Lower bounds from spin-reflection positivity for the cinnamyl radical in the Pariser–Parr–Pople model

The molecule is C₉H₉, with the SMILES [CH2]C=Cc1ccccc1. Its nine carbons, numbered in that order, have one π orbital each, and the nine bonds are 1–2–…–9 and 4–9. The Hamiltonian is H = −t Σ hᵢⱼ + U Σ nᵢ↑nᵢ↓ + Σ Vᵢⱼ(nᵢ − 1)(nⱼ − 1), where hᵢⱼ = Σσ (c†ᵢσ cⱼσ + h.c.) hops along a bond. Here t = 2.4 eV and U = 11.26 eV. The geometry is idealized as flat, with bonds of 1.4 Å, regular rings, radial bonds from the rings and 120° angles in the chains; 1–2–3–4 and 2–3–4–9 are trans. The last sum has each pair of atoms once. At r Å apart, Vᵢⱼ is Ohno's form U/√(1 + (Ur/14.4)²) rounded to 0.01 eV, which at the shortest distances gives 7.59 eV at 1.40 Å, 5.25 eV at 2.425 Å and 4.68 eV at 2.80 Å.

E(M) is the lowest energy of this finite lattice model with nine π electrons and Sᶻ = M, that is, with total spin at least M. We certify these energies and the spin gap.

Bounds are rounded outwards (lower ones down, upper ones up), unless marked ≈. Differences and percentages come from the printed numbers, and errors marked < are rounded up.

Atoms 1, 3, 5, 7 and 9 form one sublattice, against four in the other, and we start from half the difference, M = 1/2. Exchange particles and holes for the down spins, with a sign on one sublattice. A state becomes a 126×126 matrix W, indexed by the occupations a of five up electrons and b of five down holes. H acts as L(W) = TW + WT + D∘W, where T is the spinless hopping, ∘ multiplies entries, and D(a, b) = ½Σᵢⱼ Vᵢⱼ(aᵢ − bᵢ)(aⱼ − bⱼ) with Vᵢᵢ = 11.26 eV. Moving one electron from atom 1 to 2 costs D = 11.26 − 7.59 = 3.67 eV. The matrix V has no eigenvalue below 1.78 eV, so the cross term −a·Vb is minus a Gram matrix.

Replacing a Hermitian W by |W| can't raise that term and changes no other, so some lowest state has W₀ ⪰ 0 (Lieb). If W ≻ 0 and L(W) ⪰ eW, then E(1/2) tr(W₀W) = tr(W₀L(W)) ≥ e tr(W₀W). This matrix form of Barta's bound needs only 126×126 factorizations for 15,876 amplitudes. The Hückel levels are ±5.158, ±3.704, ±2.400 (twice) and 0 eV. W = 1 has L(W) = 2T, so the lowest five give e ≈ 2×(−13.662) = −27.324 eV. The best determinant found gives −18.59951 eV and a converged Lanczos vector −19.69203 eV. Errors below are measured from the latter, as shares of the correlation energy between the two, 1.09252 eV.

The matrix exp(−βT) is a projected spin-density-wave state, and multiplying its entries by exp(−gD), a Jastrow factor, keeps it positive (β and g are in 1/eV). With tr W² = 1 and δ = 10⁻⁷ added to the diagonal, the largest e and the Rayleigh quotient bracket E(1/2) (a dash is below −100):

β | g = 0 | g = 0.02 | g = 0.05 | g = 0.07 | g = 0.1
0.3 | [−25.7, −17.7] | [−21.5, −17.5] | [−21.1, −16.9] | [−21.3, −16.5] | [−21.7, −15.7]
0.5 | [–, −18.77] | [−61, −19.00] | [−22.8, −19.06] | [−20.38, −18.95] | [−20.8, −18.5]
0.7 | [–, −18.6] | [–, −19.08] | [−35, −19.41] | [−22.0, −19.47] | [−20.8, −19.34]
1.5 | [–, −18.2] | [–, −18.82] | [−63, −19.34] | [−50, −19.52] | [−38, −19.57]
3 | [–, −18.2] | [–, −18.76] | [–, −19.29] | [–, −19.48] | [–, −19.55]
10 | [–, −18.2] | [–, −18.76] | [–, −19.29] | [–, −19.48] | [–, −19.55]

The best lower bound here, at β = 0.5 and g = 0.07, errs by 63%, and the best upper bound, at β = 1.5 and g = 0.1, by 11%. The latter state's own lower bound is worse than that of W = 1. Lanczos vectors grown from W = 1 needn't be positive, so δ is tuned for their lower bounds.

steps | least eigenvalue of W | δ | E(1/2) ≥ | error | E(1/2) ≤ | error
4 | −0.05 | 0.1 | −22.14 | 224% | −16.469 | 295%
8 | −0.01 | 0.1 | −20.64 | 87% | −19.496 | 18%
12 | −0.001 | 0.01 | −20.64 | 87% | −19.6865 | 0.51%
16 | −3×10⁻⁴ | 0.003 | −20.53 | 77% | −19.69151 | 0.048%
24 | −3×10⁻⁵ | 3×10⁻⁴ | −19.721 | 2.7% | −19.69203 | <0.0010%

After 75 Lanczos steps, W's eigenvalues begin 0.952, 0.171, 0.116, 0.113 and 0.109. With δ = 10⁻⁷ it proves −19.69205 ≤ E(1/2) ≤ −19.69203 eV, in 0.1 s. Other sectors go the same way.

M | size of W | free electrons | E(M) ≥ | E(M) ≤ | E(M) − E(M − 1)
1/2 | 126 | −27.324 | −19.6921 | −19.6920 | –
3/2 | 84 | −22.524 | −16.1083 | −16.1082 | [3.5837, 3.5839]
5/2 | 36 | −17.724 | −12.0357 | −12.0356 | [4.0725, 4.0727]
7/2 | 9 | −10.316 | −6.8964 | −6.8963 | [5.1392, 5.1394]
9/2 | 1 | 0.000 | 0.0000 | 0.0000 | [6.8963, 6.8964]

So the ground state is a doublet, and the lowest state of higher spin is 3.5837 to 3.5839 eV above it, against 4.800 eV for free electrons.